Two-sided bounds for a Dirac particle in a half-screened charge

In the continuum in two dimensions (ħ = c = 1, unit mass), the radial Dirac equations are G′ + κG/r = (1 + E − V)F and F′ − κF/r = (1 − E + V)G, with V = −0.15(1 + e^(−0.2r))/r. The less singular solution is taken at r = 0. Bound the lowest level above −1 for κ = −1/2, κ = −3/2 and κ = 1/2. Errors are relative to the binding energy 1 − E.

Bounds are rounded outwards (lower ones down, upper ones up). Errors come from the printed numbers.

Eliminating F shows that Q = ∫[(G′ + κG/r)²/(1 + E − V) + (1 − E + V)G²] dr vanishes on an eigenfunction. Its denominator is positive for E > −1, as V ≤ 0. Completing the square with any guess y(r) for −F/G gives Q ≥ ∫(1 + y²)(L − E)G² dr, where L = V + (1 − y² + y′ − 2κy/r)/(1 + y²). So E ≥ inf L. Since Q falls as E rises, any G with Q < 0 at a trial energy under 1 puts a level below it (Talman's minimax). Averages are taken in G². From a simple start, and with coefficients from convex optimization, each step adds the term that does best and can be rounded and proved in interval arithmetic, with near ties going to the shorter formula. A few of the others, picked by rank, are compared with it, using unrounded and uncertified optima. The tables give L at a few radii, the lower bound's error, and the time to round and prove it. Errors are measured from the middle of a validated node count's interval.

Take κ = −1/2. As V ≥ −0.3/r, E ≥ √(1 − (0.3/0.5)²) ≥ 0.800 (15%).
1. With y = 1/3, L = V + (8/9 + 1/(3r))/(10/9) ≥ 0.8, tightest at r = ∞.
2. Adding 1/(5 + r) removes 94% of the error. That gain would be 99% as large with e^(−0.2r) and 19% with r/√(0.04 + r²). With y = 0.31 + 0.125/(5 + r), y′ + y/r = 0.31/r + 0.625/(r(5 + r)²) and L ≥ 0.8245, tightest at r ≈ 0.60 and ∞.
3. Adding e^(−0.5r) removes 99% of the error. That gain would be 95% as large with r e^(−0.2r) and 37% with r e^(−5r). With y = 0.308 + 0.1694/(5 + r) − 0.00851e^(−0.5r), y′ + y/r = 0.308/r + 0.847/(r(5 + r)²) + 0.004255(r − 2)e^(−0.5r)/r and L ≥ 0.826062, tightest at r ≈ 0.35 and 2.4.
4. Adding r/√(4 + r²) removes 58% of the error. That gain would be 98% as large with r e^(−2r) and 59% with r e^(−r). With y = 0.3081 + 0.177/(5 + r) − 0.010166e^(−0.5r) − 0.000838r/√(4 + r²), y′ + y/r = 0.3081/r + 0.885/(r(5 + r)²) + 0.005083(r − 2)e^(−0.5r)/r − 0.000838(8 + r²)/(4 + r²)^(3/2) and L ≥ 0.8260741, tightest at r ≈ 0.59 and 2.5.
A node count gives 0.82608278 < E < 0.82608279.
step | L(0.09) | L(0.48) | L(1.2) | L(2.6) | L(5) | error | time
1 | 0.830 | 0.829 | 0.827 | 0.823 | 0.819 | 15% | 20 ms
2 | 0.8339 | 0.8246 | 0.8252 | 0.8269 | 0.8278 | 0.91% | 80 ms
3 | 0.826207 | 0.826068 | 0.826080 | 0.826063 | 0.826164 | 0.012% | 0.2 s
4 | 0.8260877 | 0.8260746 | 0.8260797 | 0.8260745 | 0.826186 | 0.0050% | 0.4 s
G = √r e^(−0.68r) has ⟨V⟩ = −1241/3250 ≈ −0.381846 and ⟨0.68²/(1.8345 − V)⟩ ≈ 0.216318, whose sum is below −0.1655, so E ≤ 0.8345 (4.8%). G = r^0.4 e^(−0.593r) has ⟨V⟩ ≈ −0.418685319 and ⟨(0.1/r + 0.593)²/(1.826087 − V)⟩ ≈ 0.244771453, whose sum is below −0.173913, so E ≤ 0.826087 (0.0024%). The Schrödinger equation gives about 0.8457, rest mass included, which these bounds exclude even without the node count.

Take κ = −3/2. As V ≥ −0.3/r, E ≥ √(1 − (0.3/1.5)²) ≥ 0.9797 (184%).
1. With y = 0.102, L = V + (0.989596 + 0.306/r)/1.010404 ≥ 0.9794, tightest at r = ∞.
2. Adding 1/(10 + r) removes 99% of the error. That gain would be 99% as large with r/(5 + r). With y = 0.049 + 0.537/(10 + r), y′ + 3y/r = 0.147/r + 1.074(15 + r)/(r(10 + r)²) and L ≥ 0.992786, tightest at r ≈ 14.
3. Adding r/(400 + r²) removes 68% of the error. That gain would be 91% as large with r/√(100 + r²). With y = 0.0597 + 0.4175/(10 + r) − 0.2305r/(400 + r²), y′ + 3y/r = 0.1791/r + 0.835(15 + r)/(r(10 + r)²) − 0.461(800 + r²)/(400 + r²)² and L ≥ 0.992835, tightest at r ≈ 2.1, 12 and 110.
A node count gives 0.9928579 < E < 0.9928580.
step | L(3) | L(6.7) | L(13) | L(22) | L(40) | error | time
1 | 1.0029 | 0.9964 | 0.9903 | 0.9863 | 0.9832 | 188% | 20 ms
2 | 0.992806 | 0.992851 | 0.992790 | 0.992890 | 0.993387 | 1.0% | 90 ms
3 | 0.992859 | 0.992875 | 0.992836 | 0.992873 | 0.992873 | 0.32% | 0.2 s
G = r^(3/2) e^(−0.15r) has ⟨V⟩ = −57/3125 ≈ −0.01824000 and ⟨0.15²/(1.992949 − V)⟩ ≈ 0.01118822, whose sum is below −0.007051, so E ≤ 0.992949 (1.3%). G = r^1.34 e^(−0.133r) has ⟨V⟩ ≈ −0.01820125 and ⟨(0.16/r + 0.133)²/(1.992876 − V)⟩ ≈ 0.01107676, whose sum is below −0.007124, so E ≤ 0.992876 (0.25%).

Take κ = 1/2.
1. With y = −1.6 + 1.674r/(0.5 + r), y′ − y/r = 1.6/r − 6.696r/(1 + 2r)² and L ≥ 0.9891, tightest at r ≈ 3.6 and ∞.
2. Adding r/(5 + r) removes 91% of the error. That gain would be 99.9% as large with 1/(2 + r). With y = −2.07 + 2.2345r/(0.5 + r) − 0.1069r/(5 + r), y′ − y/r = 2.07/r − 8.938r/(1 + 2r)² + 0.1069r/(5 + r)² and L ≥ 0.99169, tightest at r ≈ 1.8 and 12.
3. Adding r/√(0.25 + r²) removes 75% of the error. That gain would be 54% as large with e^(−2r). With y = −2.446 + 2.206r/(0.5 + r) − 0.0995r/(5 + r) + 0.39723r/√(0.25 + r²), y′ − y/r = 2.446/r − 8.824r/(1 + 2r)² + 0.0995r/(5 + r)² − 3.17784r²/(1 + 4r²)^(3/2) and L ≥ 0.991877, tightest at r ≈ 5.4 and 16.
A node count gives 0.9919381 < E < 0.9919382.
step | L(2) | L(5.7) | L(11) | L(19) | L(30) | error | time
1 | 0.99484 | 0.99021 | 0.99107 | 0.99056 | 0.99001 | 35% | 0.1 s
2 | 0.99172 | 0.99171 | 0.99170 | 0.99173 | 0.99192 | 3.1% | 0.3 s
3 | 0.991908 | 0.991879 | 0.991893 | 0.991888 | 0.992031 | 0.76% | 0.5 s
G = r^(3/2) e^(−0.17r) has ⟨V⟩ = −104533/4920750 ≈ −0.0212433 and ⟨(2/r − 0.17)²/(1.99239 − V)⟩ ≈ 0.0136290, whose sum is below −0.00761, so E ≤ 0.99239 (5.6%). G = r^1.12 e^(−0.129r) has ⟨V⟩ ≈ −0.02205375 and ⟨(1.62/r − 0.129)²/(1.991988 − V)⟩ ≈ 0.01404091, whose sum is below −0.008012, so E ≤ 0.991988 (0.62%).

Without the node counts, the best bounds above put E(−3/2) − E(−1/2) between 0.166748 and 0.166802, and E(1/2) − E(−3/2) between −0.00100 and −0.00084, which fixes the sign of this spin–orbit splitting.